Bosons with three-body repulsion on the body-centred tetragonal lattice at filling 1/2

Each site of the infinite body-centred tetragonal lattice (square layers, each site above the centre of a square) holds any number of bosons, n = b†b. A site has 4 in-plane bonds and 8 interlayer bonds.
H = −Σ_in-plane K_ij − ¼ Σ_interlayer K_ij + Σ u_i, with K_ij = b_i†b_j + h.c. and u = −3n(n − 1) + (20/3)n(n − 1)(n − 2).
Bound e, the lowest energy per site at mean density ⟨n⟩ = 1/2.

Bounds and percentage ranges are rounded outwards (lower ends down, upper ends up), and the tail's coefficients down. Gaps and other percentages come from the printed numbers.

Anderson's bound writes H as a sum of overlapping cluster Hamiltonians h, each at least its lowest level. A chemical potential handles the density: replacing u by v = u + 7.68n shifts e by 3.84. Each h conserves N = Σ n, so small N can be diagonalized (levels at or near the minimum are rounded down, to certified floors). For the tail of large N, h is bounded by a sum of one-site floors, since ±K_ij ≤ n_i + n_j.
An in-plane bond has h = −K₁₂ + (1/6)(v₁ + v₂). On |1, 1⟩, |2, 0⟩ (symmetrized) it is [2.56, −2; −2, 1.56]. For N = 0…4 the lowest levels are 0, 0.28, −0.0016, 0.417, 1.447. For whole n the floor is (10/9)n³ − (23/6)n² + 3.0022n ≥ 5n − 10.4934 on each end, so h ≥ 5N − 20.9868, which is at least 4.0132 from N = 5 on.
An interlayer bond has 1/4 times the h of an in-plane bond.
So e ≥ −3.84 + 2 × (−0.0016) + 4 × (−0.0004) ≥ −3.845.

Trial states bound e from above. The best Gutzwiller product of one-site states that was found has probabilities P(0), P(1), … ≈ 0.611, 0.280, 0.106, 0.003, <0.001, … with |⟨b⟩| = 0.69. From its unrounded amplitudes, on-site energy −0.578 and hopping −2.828 give e ≤ −3.406. Products of clusters of 2 sites, holding 1/4 of the in-plane bonds, give −3.407. Those of 3 sites, holding 1/3 of the in-plane bonds, give −3.408. Those of 4 sites, holding 1/2 of the in-plane bonds, give −3.409.

In the table, a cluster's bonds first have equal weights within a class, each with its share of its ends. Then each u, n and bond gets its own weight. The chemical potential is optimized for every entry. Sectors up to the listed N are certified one by one, on symmetric states, which hold the lowest level by Perron–Frobenius. A 4-clique is four mutually bonded sites. Gaps from the reweighted bounds to −3.409 are relative to T = 2.83, the size of the hopping energy in the cluster product.
clusters | sites | N ≤ | states in the largest sector | e ≥ (equal) | e ≥ (reweighted) | gap | seconds
bonds | 2, 2 | 24 | 13 | −3.843 | −3.843 | 15% | 0.3
triangles | 3 | 8 | 25 | −3.644 | −3.623 | 7.6% | 0.2
4-cliques | 4 | 10 | 47 | −3.529 | −3.529 | 4.2% | 0.1

At the optimum the 4-site cluster has N = 0 and 3 with weights 0.33 and 0.67, and P(n) ≈ 0.620, 0.263, 0.115, 0.002, <0.001, …, against 0.612, 0.279, 0.106, 0.003, <0.001, … in the cluster product. Thus −3.529 ≤ e ≤ −3.409, and the Gutzwiller bound is too high by 0.10% to 4.4% of T.

With the hopping scaled by s, using reweighted 4-cliques:
s | e ≥ | Gutzwiller e ≤ | its largest |⟨b⟩|
1/4 | −1.693 | −1.534 | 0.44
1/2 | −2.207 | −2.048 | 0.64
3/4 | −2.847 | −2.708 | 0.68
5/4 | −4.254 | −4.119 | 0.69
3/2 | −4.985 | −4.841 | 0.70
2 | −6.458 | −6.299 | 0.70
As e is concave in s, the true hopping energy at s = 1 is at least (−6.458 + 3.409)/1 = −3.049 and at most (−3.409 + 2.207)/0.5 = −2.404.